Spin conditions in density-matrix bounds: the H₈⁻ antiprism at 1.6 Å, (9e, 8o)

The 8 protons form a square antiprism, whose edges all have the length 1.6 Å. H is the Coulomb Hamiltonian of 9 electrons in the 8 natural orbitals of a ²B₂ CASSCF/cc-pVDZ solution. This finite model is defined by its integrals in double precision, and its lower bounds say nothing about the continuum.

Orbitals (C2v labels; main atomic weights):
1 (a₁): σ; H1/H2/H3/H4 1s 50%, H6/H8 1s 26%
2 (b₁): σ; H6/H8 1s 55%, H1/H2/H3/H4 1s 44%
3 (b₂): σ; H1/H2/H3/H4 1s 59%, H5/H7 1s 40%
4 (a₁): mixed; H1/H2/H3/H4 1s 49%, H6/H8 1s 26%
5 (b₂): σ*; H5/H7 1s 56%, H1/H2/H3/H4 1s 37%
6 (b₁): σ*; H1/H2/H3/H4 1s 54%, H6/H8 1s 44%
7 (a₁): σ*; H5/H7 1s 52%, H6/H8 1s 46%
8 (a₂): σ*

The determinant Φ with occupations |22221000⟩ and unpaired spins up lies at −3.9541 hartree. E is H's lowest doublet eigenvalue, in millihartree (mEh) from there, and −E will be called the correlation energy. How much does each way of imposing the spin tighten the lower bound, and can the bounds order the doublet and the quartet of this H?

Energy bounds are rounded outwards (lower ones down, upper ones up). The gaps and percentages that follow come from the printed numbers.

⟨H⟩ is linear in the one- and two-electron density matrices (the moments), so its minimum under conditions that every state obeys is a lower bound, here certified in interval arithmetic. The minimizing moments are called the optimum. With annihilators a, occupations n = a†a and their total N, ⟨B†B⟩ ≥ 0 for any linear combination B of monomials aa (D), a†a† (Q) or a†a (G). For aaa (T1) or a†aa (T2), the three-electron terms cancel in ⟨B†B + BB†⟩ ≥ 0. T2′ is ⟨B†B + CC†⟩ ≥ 0, where C is of type a†aa and B adds single annihilators to it.

Full CI (588 ²B₂ functions) gives a state Ψ with the leading weights |22221000⟩ 0.733, |22211010⟩ 0.027, |22111101⟩ 0.020, |22210101⟩ 0.020, |21211110⟩ 0.019, |21221100⟩ 0.013 and occupations 1.946, 1.886, 1.882, 1.822, 0.965, 0.195, 0.153, 0.151. Another doublet lies only about 19 mEh higher, so an optimum may resemble a mixture of states more than Ψ. Ψ proves E ≤ −154.57 and is numerically exact, so a lower bound's gap to that is its own slack. The lowest quartet (⁴A₂, led by |22211100⟩ 0.541, |22121001⟩ 0.073) is at most −48.52 and the lowest sextet (⁶B₂, led by |22111101⟩ 0.345, |21211110⟩ 0.345) is at most 100.1.

With only ⟨X(N − 9)⟩ = 0, for X = 1 or a†a, every spin is admitted. ⟨X(S_z − 1/2)⟩ = 0 admits every S ≥ 1/2. ⟨S²⟩ = 3/4 can also be put on spin-averaged moments. One can also fix ⟨S²⟩ together with any S_z of the doublet. In the top component, S_z = 1/2, which is Ψ's and has 5 ↑ and 4 ↓ electrons, ⟨S₋S₊⟩ = 3/4 − 1/2×3/2 = 0, so ⟨XS₊⟩ = 0 as well.

Lower bounds on E, with gaps over the correlation energy (– was not run):
imposed | moments | DQG | DQG+T1 | DQG+T1+T2′ | seconds | ⟨S²⟩ at DQG
no spin | 319 | −221.6 (43%) | −191.5 (24%) | −165.06 (6.8%) | 0.2/0.5/2.4 | 0.57
S², averaged | 319 | −221.2 (43%) | −188.2 (22%) | −164.83 (6.6%) | 0.2/0.4/2.4 | 0.75
S_z = 1/2 alone | 804 | −210.4 (36%) | −180.2 (17%) | – | 0.6/1.6 | 0.82
S², S_z = 1/2, S₊ | 804 | −210.0 (36%) | −179.3 (16%) | −160.10 (3.6%) | 0.9/1.9/12 | 0.75

The top component closes 17% of the averaged DQG gap.

With S_z = 1/2 alone, the DQG optimum breaks ⟨XS₊⟩ = 0 for X = a†₅↓a₅↑.
term of XS₊ | Ψ | that optimum
a†₁↑a†₅↓a₅↑a₁↓ | −0.004 | −0.007
a†₂↑a†₅↓a₅↑a₂↓ | −0.005 | 0.004
a†₃↑a†₅↓a₅↑a₃↓ | −0.001 | −0.014
a†₄↑a†₅↓a₅↑a₄↓ | −0.007 | −0.007
n₅↓ − n₅↑n₅↓ | 0.037 | 0.086
a†₅↓a†₆↑a₆↓a₅↑ | −0.009 | 0.004
a†₅↓a†₇↑a₇↓a₅↑ | −0.012 | −0.005
a†₅↓a†₈↑a₈↓a₅↑ | 0.002 | −0.003
sum | 0.001 (0 before rounding) | 0.058

Even in the top component, the DQG optimum violates T1, for example on orbitals 4 [mixed] and 5, 6 [σ*]. Take B₁ = a₆↑a₅↓a₄↑ and B₂ = a₆↓a₅↑a₄↑ (braces are anticommutators).
rounded mean of | Ψ | DQG
{B₁†, B₁} = n₄↑n₅↓n₆↑ + (1−n₄↑)(1−n₅↓)(1−n₆↑) = 1 − n₄↑ − n₅↓ − n₆↑ + n₄↑n₅↓ + n₄↑n₆↑ + n₅↓n₆↑ | 0.044 | 0.014
{B₂†, B₂} = n₄↑n₅↑n₆↓ + (1−n₄↑)(1−n₅↑)(1−n₆↓) | 0.047 | 0.006
{B₁†, B₂} = [n₄↑ + (1−n₄↑)]a†₅↓a†₆↑a₆↓a₅↑ = a†₅↓a†₆↑a₆↓a₅↑ | −0.009 | −0.033
In the last column the cross term's size exceeds the Cauchy–Schwarz limit √(0.014×0.006) = 0.009. For B = B₁ + B₂, ⟨B†B + BB†⟩ = 0.014 + 0.006 − 2×0.033 = −0.046, against 0.073 in Ψ. Alone, this 2×2 block gains next to nothing.

There too, the DQG optimum violates T2, for example on orbitals 5, 6, 7, 8 [σ*]. Take B₁ = a†₈↓a₇↑a₅↑ and B₂ = a†₈↓a₈↑a₆↑.
rounded mean of | Ψ | DQG
{B₁†, B₁} = n₅↑n₇↑(1−n₈↓) + (1−n₅↑)(1−n₇↑)n₈↓ = n₈↓ + n₅↑n₇↑ − n₅↑n₈↓ − n₇↑n₈↓ | 0.066 | 0.063
{B₂†, B₂} = n₆↑n₈↑(1−n₈↓) + (1−n₆↑)(1−n₈↑)n₈↓ | 0.010 | −0.002
{B₁†, B₂} = [(1−n₈↓) + n₈↓]a†₅↑a†₇↑a₈↑a₆↑ = a†₅↑a†₇↑a₈↑a₆↑ | 0.001 | 0.026
The last column's −0.002 for B₂ is already impossible, and the cross term makes it worse. For B = B₁ − 2B₂, ⟨B†B + BB†⟩ = 0.063 − 4×0.002 − 4×0.026 = −0.049, against 0.102 in Ψ. Alone, this 2×2 block gains next to nothing.

With averaged moments, the DQG optimum violates T1, for example on orbitals 4 [mixed] and 5 [σ*]. For B = a₅↓a₅↑a₄↑, {B†, B} = n₄↑n₅↑n₅↓ + (1−n₄↑)(1−n₅↑)(1−n₅↓) = 1 − n₄↑ − n₅↑ − n₅↓ + n₄↑n₅↑ + n₄↑n₅↓ + n₅↑n₅↓ has the mean 0.036 in the averaged Ψ, but −0.022 in that optimum.

The quartet is bounded with averaged moments and ⟨S²⟩ = 15/4. With the top component's bounds and the two trial energies, that encloses its height above the doublet.
conditions | quartet ≥ | at least | at most
DQG | −164.2 | −164.2 − (−154.57) = −9.63 | −48.52 − (−210.0) = 161.48
DQG+T1 | −116.6 | −116.6 − (−154.57) = 37.97 | −48.52 − (−179.3) = 130.78
DQG+T1+T2′ | −103.6 | −103.6 − (−154.57) = 50.97 | −48.52 − (−160.10) = 111.58
DQG+T1 proves that the doublet is the lower of the two in these orbitals, and the last rung pins the splitting to a width of 60.61, or 57% of the trial energies' difference.